The three lowest ³Pᵉ levels of O⁶⁺, with all forces screened at κ = 0.15

Two electrons move in continuous space around a fixed nucleus of charge 8. In atomic units,
H = p₁²/2 + p₂²/2 − 8exp(−0.15r₁)/r₁ − 8exp(−0.15r₂)/r₂ + exp(−0.15r₁₂)/r₁₂.
The ³Pᵉ sector has L = 1, even parity and antisymmetry in the positions of 1 and 2. It has no s orbitals, so its continuum starts at E∞, the screened 2p energy of O⁷⁺. Enclose its lowest levels E₁ ≤ E₂ ≤ E₃, relative to the binding energies Bₖ = E∞ − Eₖ, taking the bound on E₄ from a homotopy.

Bounds and the final ranges are rounded outwards (lower ends down, upper ends up), but Ritz values along the path to the nearest. Gaps, shortfalls and margins come from the printed numbers, unless stated otherwise.

The start. Dropping exp(−0.15r₁₂)/r₁₂ leaves H(0), two electrons in −8exp(−0.15r)/r. Counting nodes in interval arithmetic gives −6.854309719 ≤ E∞ ≤ −6.854309718. Every other orbital with l ≥ 1 lies above −2.5, and twice that exceeds E∞, so below E∞ one electron stays in 2p. Screening raises a level by between 0 and 1.2:
orbital | Coulomb | screened ≥ | Coulomb + 1.2
2p | −8.00000 | −6.85431 | −6.80000
3p | −3.55556 | −2.48539 | −2.35556
4p | −2.00000 | −1.02584 | −0.80000
5p | −1.28000 | −0.41610 | −0.08000
6p | −0.88889 | −0.14394 | 0.31111
7p | −0.65306 | −0.03082 | 0.54694
Adding E∞, the lowest ³Pᵉ levels of H(0) are at least −13.7087 (2p²), −9.3397 (2p3p), −7.8802 (2p4p), −7.2705 (2p5p), −6.9983 (2p6p) and −6.8852 (2p7p).

The homotopy. H(t) = H(0) + t exp(−0.15r₁₂)/r₁₂ increases with t, so a lower bound on a level holds for all later t. Each step picks a t at which level j is still under the known bound ρ on level j + 1, and bounds level j by Temple's inequality, Eⱼ ≥ ⟨H⟩ − σ²/(ρ − ⟨H⟩), for a function of 93 terms with variance σ². It starts from H(0)'s level 6, and rounds each bound down:
t | known | ⟨H(t)⟩ | σ² | new
1 | E₆ ≥ −6.8852 | −6.93298 | 8.75e-6 | E₅ ≥ −6.9332
1 | E₅ ≥ −6.9332 | −7.11608 | 0.00230 | E₄ ≥ −7.1287
So the index falls from 6 to 4, and that level's Ritz value at t = 1 is −7.1286.

The lowest Ritz values along the path, in the homotopy's space of 93 terms:
t | E₁ | E₂ | E₃ | E₄ | E₅
0 | −13.7086 | −9.3397 | −7.8801 | −7.2704 | −6.9982
0.25 | −13.4192 | −9.1851 | −7.8048 | −7.2323 | −6.9801
0.5 | −13.1347 | −9.0352 | −7.7322 | −7.1959 | −6.9632
0.75 | −12.8550 | −8.8899 | −7.6621 | −7.1614 | −6.9475
1 | −12.5802 | −8.7492 | −7.5948 | −7.1286 | −6.9330

Temple and Lehmann. Take the bound on E₄ as ρ = −7.1287. No level lies between E₃ and ρ, so (H − E₃)(H + 7.1287) ≥ 0. Any ψ with ⟨H⟩ < −7.1287 and variance σ² then gives E₃ ≥ ⟨H⟩ − σ²/(−7.1287 − ⟨H⟩). Temple's bound uses the third Rayleigh–Ritz function, and Lehmann's the function that maximizes the right-hand side, among
ψ = AP(Ω) exp(−4r₁ − 1.8r₂) + AP(Ω − 2) exp(−6r₁ − 6r₂) − (1 ↔ 2),
where wⱼ = xⱼ + iyⱼ, A = w₁z₂ − z₁w₂, and each P(n) is any polynomial of degree n in r₁, r₂, r₁₂ (absent for n < 0). The table gives the Ritz upper bound, that function's variance, the two lower bounds, and the gap from Lehmann to Ritz.
Ω | terms | Ritz | σ² | Temple | Lehmann | gap/B₃ | seconds
1 | 4 | −3.88 | 20.0 | – | – | – | 0.04
2 | 11 | −7.587 | 0.0404 | −7.676 | −7.643 | 0.076 | 0.1
3 | 23 | −7.5939 | 0.0102 | −7.616 | −7.6027 | 0.012 | 0.2
4 | 42 | −7.5947 | 0.00104 | −7.5970 | −7.5958 | 0.0015 | 0.4
5 | 69 | −7.594768 | 8.09e-5 | −7.59495 | −7.59488 | 1.5e-4 | 1
6 | 106 | −7.5947699 | 9.19e-6 | −7.594790 | −7.594781 | 1.5e-5 | 2
7 | 154 | −7.5947701 | 9.28e-7 | −7.5947721 | −7.5947713 | 1.6e-6 | 4
Up to Ω = 1 the Ritz value exceeds −7.1287, so no lower bound is given. Interval arithmetic certifies −7.5947713 ≤ E₃ ≤ −7.5947701, and the upper bound gives the scale B₃ ≈ 0.7405.

A certificate of 10 terms:
ψ = (1 − 1.76r₂ + 0.605r₂² − 0.0606r₁² − 0.0372r₂r₁₂ + 0.0268r₁²r₂ + 0.0154r₂²r₁₂ + 0.00653r₂⁴) A exp(−4r₁ − 1.8r₂) + (0.271 + 2.19r₂r₁₂) A exp(−6r₁ − 6r₂) − (1 ↔ 2)
has ⟨H⟩ ≈ −7.59439 and σ² ≈ 0.00379. Subtracting 0.00379/0.46569 gives E₃ ≥ −7.6026, which is 0.011 B₃ short of the upper bound. Refitting without each term in turn, with unrounded coefficients, multiplies the shortfall by 22, 16, 8.6, 2.1, 1.9, 1.6, 1.8, 1.5, 4.8, 7.0.

What mattered for E₃. With the space at Ω = 6 restricted in one way at a time, the unrounded bounds lie this far from the unrounded Ritz value at Ω = 7, in units of B₃:
restriction | terms | Ritz above | Lehmann below
full space | 106 | 1.6e-7 | 1.4e-5
without exp(−6r₁ − 6r₂) | 84 | 8.6e-6 | 6.9e-4
no r₁₂ in P | 37 | 0.0014 | 0.012
even powers of r₁₂ in P | 64 | 6.2e-5 | 0.0063
P linear in r₁₂ | 64 | 1.3e-5 | 0.0013
P quadratic in r₁₂ | 83 | 4.1e-7 | 6.3e-5

Level 2. The lower bound on E₃, rounded down, now serves as ρ = −7.6, with
ψ = AP(Ω) exp(−4r₁ − 3r₂) + AP(Ω − 2) exp(−6r₁ − 6r₂) − (1 ↔ 2).
Ω | terms | Ritz | σ² | Temple | Lehmann | gap/B₂ | seconds
1 | 4 | −8.4 | 1.36 | −10.1 | −9.9 | 0.79 | 0.03
2 | 11 | −8.737 | 0.155 | −8.88 | −8.766 | 0.015 | 0.07
3 | 23 | −8.7486 | 0.0110 | −8.7582 | −8.7502 | 8.4e-4 | 0.1
4 | 42 | −8.74921 | 4.63e-4 | −8.74962 | −8.74933 | 6.3e-5 | 0.2
5 | 69 | −8.7492289 | 2.93e-5 | −8.749255 | −8.749242 | 6.9e-6 | 0.5
6 | 106 | −8.74922945 | 2.36e-6 | −8.7492316 | −8.7492309 | 7.7e-7 | 0.9
At Ω = 2, by the unrounded values, Lehmann gives up about 0.013 in ⟨H⟩ to cut σ² from 0.155 to 0.0461. So −8.7492309 ≤ E₂ ≤ −8.74922945, and the upper bound gives the scale B₂ ≈ 1.895.

A certificate of 9 terms:
ψ = (r₂ − 0.14r₁ + 0.095r₁₂ − 1.4r₂² − 0.12r₂r₁₂ + 0.48r₂³ − 0.15r₂⁴) A exp(−4r₁ − 3r₂) + (0.47 + 1.7r₂) A exp(−6r₁ − 6r₂) − (1 ↔ 2)
has ⟨H⟩ ≈ −8.74790 and σ² ≈ 0.0127. Subtracting 0.0127/1.1479 gives E₂ ≥ −8.7590, which is 0.0052 B₂ short of the upper bound. Refitted without each term in turn, the shortfall grows by factors of 20, 4.6, 5.6, 14, 4.0, 3.1, 2.8, 20, 7.8.

Uncertified moments of three trial functions for E₂, where a cusp is the mean logarithmic slope of ψ/A at contact:
function | Ritz, Ω = 2 | Lehmann, Ω = 2 | Ritz, Ω = 6
⟨r₁⟩ = ⟨r₂⟩ | 1.157 | 1.116 | 1.195
⟨r₁₂⟩ | 1.811 | 1.736 | 1.882
⟨1/r₁₂⟩ | 0.7039 | 0.7461 | 0.6842
cusp in r₁ (Kato's value: −4) | −4.242 | −4.037 | −4.000
cusp in r₁₂ (Kato's value: 0.25) | 0.132 | 0.167 | 0.246

Level 1. The lower bound on E₂, rounded down, now serves as ρ = −8.75, with
ψ = AP(Ω) exp(−4r₁ − 4r₂) + AP(Ω − 2) exp(−8.8r₁ − 8.8r₂) − (1 ↔ 2).
Ω | terms | Ritz | σ² | Temple | Lehmann | gap/B₁ | seconds
0 | 1 | −12.536 | 0.435 | −12.66 | −12.66 | 0.022 | 0.03
1 | 3 | −12.5774 | 0.0576 | −12.593 | −12.5862 | 0.0015 | 0.05
2 | 8 | −12.58008 | 0.00349 | −12.58100 | −12.58084 | 1.3e-4 | 0.09
3 | 16 | −12.58014 | 6.97e-4 | −12.58033 | −12.58029 | 2.6e-5 | 0.2
5 | 47 | −12.5801525 | 2.34e-5 | −12.5801587 | −12.5801565 | 7.0e-7 | 0.5
So −12.5801565 ≤ E₁ ≤ −12.5801525, and the upper bound gives the scale B₁ ≈ 5.726.

A certificate of 8 terms:
ψ = (1 + 0.18r₁₂ + 0.28r₂² − 0.13r₁r₂ + 0.23r₂r₁₂ − 0.12r₁₂² − 0.12r₂²r₁₂ + 0.028r₁₂³) A exp(−4r₁ − 4r₂) − (1 ↔ 2)
has ⟨H⟩ ≈ −12.579731 and σ² ≈ 0.00296. Subtracting 0.00296/3.829731 gives E₁ ≥ −12.58051, which is 6.2e-5 B₁ short of the upper bound. Refitted without each term in turn, the shortfall grows by factors of 1200, 18, 15, 6.0, 3.9, 5.4, 2.4, 2.4.

Where the slack in E₁ is. By quadrature, each range of the larger distance holds these shares of the Ritz function's probability and variance:
max(r₁, r₂) | probability at Ω = 3 | σ² at Ω = 2 | σ² at Ω = 3
below 0.2 | < 0.1% | 2.2% | 1.1%
0.2 to 0.5 | 10.9% | 31.9% | 40.1%
0.5 to 1 | 65.0% | 38.9% | 42.5%
1 to 2 | 23.9% | 26.3% | 14.7%
above 2 | 0.2% | 0.7% | 1.6%

What the starting level buys:
start at t = 0 | steps in t | E₄ ≥ | margin over E₃'s upper bound, in B₃
E₄ ≥ −7.2705 | none | −7.2705 | 0.44
E₅ ≥ −6.9983 | 1 | −7.1288 | 0.63
E₆ ≥ −6.8852 | 1, 1 | −7.1287 | 0.63

What follows. One unit of energy is about 27.211 eV, and the approximate values come from the lower ends. The last 2 columns show how far each lower bound falls short of the best upper one, divided by that level's scale.
k | Bₖ | ≈ Bₖ in eV | H(0) | Lehmann
1 | 5.7258427 to 5.7258468 | 156 | 0.20 | 7.0e-7
2 | 1.89491973 to 1.89492119 | 51.6 | 0.31 | 7.7e-7
3 | 0.7404603 to 0.7404616 | 20.1 | 0.39 | 1.6e-6
The fourth ³Pᵉ level is bound by at most 0.28.